The mass polarization in the lowest ²S level of Si¹¹⁺, from bounds on energies

Si¹¹⁺ has three electrons around a clamped point nucleus of charge Z = 14. In the continuum, H = Σᵢ(pᵢ²/2 − 14/rᵢ) + Σᵢ<ⱼ 1/rᵢⱼ hartree. The sector ²S has spin 1/2, L = 0 and even parity, with multiplets at E₁ ≤ E₂ ≤ …. Enclose the mean of A = Σᵢ<ⱼ pᵢ·pⱼ in the exact state at E₁.

Bounds, including those on the percentage change in the shift, are rounded outwards (lower ones down, upper ones up). Widths and that change come from the printed bounds.

Let E(s) be the lowest ²S level of H + sA. Using the exact state as a trial function for it gives E(s) ≤ E₁ + s⟨A⟩. So an upper bound on E₁ and a lower bound on E(s) confine ⟨A⟩, from below if s > 0 and from above if s < 0. With 300 Gaussians exp(−Σ aᵢⱼ rᵢ·rⱼ), projected on ²S, E₁ ≤ −206.590293. That state has ⟨A⟩ = 2.002, which isn't a bound. A separate calculation gives E₁ ≥ −206.591 and E₂ ≥ −195.740.

With T the kinetic energy, (Σpᵢ)² ≥ 0 gives A ≥ −T, and Σ(pᵢ − pⱼ)² ≥ 0 gives A ≤ 2T. The virial theorem has ⟨T⟩ = −E₁, so for free −206.591 ≤ ⟨A⟩ ≤ 413.182.

Temple's inequality for H + sA needs a lower bound ρ on its second level. The kinetic energy T + sA is at least (1 − s)T for s > 0, and (1 − 2|s|)T for s < 0. By dilation, −195.740 divided by the same factor will do. It sinks to −206.590293 at s = 0.053 and s = −0.026, which limits the steps. We reoptimize the Gaussians for each s, and use the form of the inequality that weights the residual by inverse kinetic energy, in ball arithmetic. The sixth column is the width of E(s)'s enclosure divided by the size of s.
s | ρ | E(s) ≤ | E(s) ≥ | ⟨A⟩ | width per step | seconds
−0.01 | −199.735 | −206.615813 | −206.616350 | ≤ 2.606 | 0.054 | 14
−0.003 | −196.922 | −206.596793 | −206.597130 | ≤ 2.279 | 0.11 | 15
−0.001 | −196.133 | −206.592350 | −206.592671 | ≤ 2.378 | 0.32 | 13
−0.0003 | −195.858 | −206.590899 | −206.591211 | ≤ 3.06 | 1.0 | 14
0.0003 | −195.799 | −206.589698 | −206.590014 | ≥ 0.93 | 1.1 | 13
0.001 | −195.936 | −206.588347 | −206.588658 | ≥ 1.635 | 0.31 | 13
0.003 | −196.329 | −206.584782 | −206.585098 | ≥ 1.731 | 0.11 | 14
0.01 | −197.718 | −206.575758 | −206.576128 | ≥ 1.416 | 0.037 | 14

The best steps are 0.003 and −0.003, so 1.731 ≤ ⟨A⟩ ≤ 2.279, a width of 0.27% of the kinetic energy. At s = 0 the same inequality gives E₁ ≥ −206.590604, a width of only 3.1×10⁻⁴. The upper bounds at s = 0 and ±0.01 bend as −55s², so a step costs about 55|s| + 3.1×10⁻⁴/|s|. That is least at |s| = 0.0024, where the two sides add up to 0.52, against the actual 0.55.

To first order a nucleus of mass M shifts the level by ⟨(Σpᵢ)²⟩/2M = (−E₁ + ⟨A⟩)/M. With −206.590604 ≤ E₁ ≤ −206.590293, the numerator lies in [208.32, 208.87]. In this level, 1s²2s at large Z, the momenta are proved to be parallel on average, which adds 0.83 to 1.11% to the shift that reduced masses alone would give.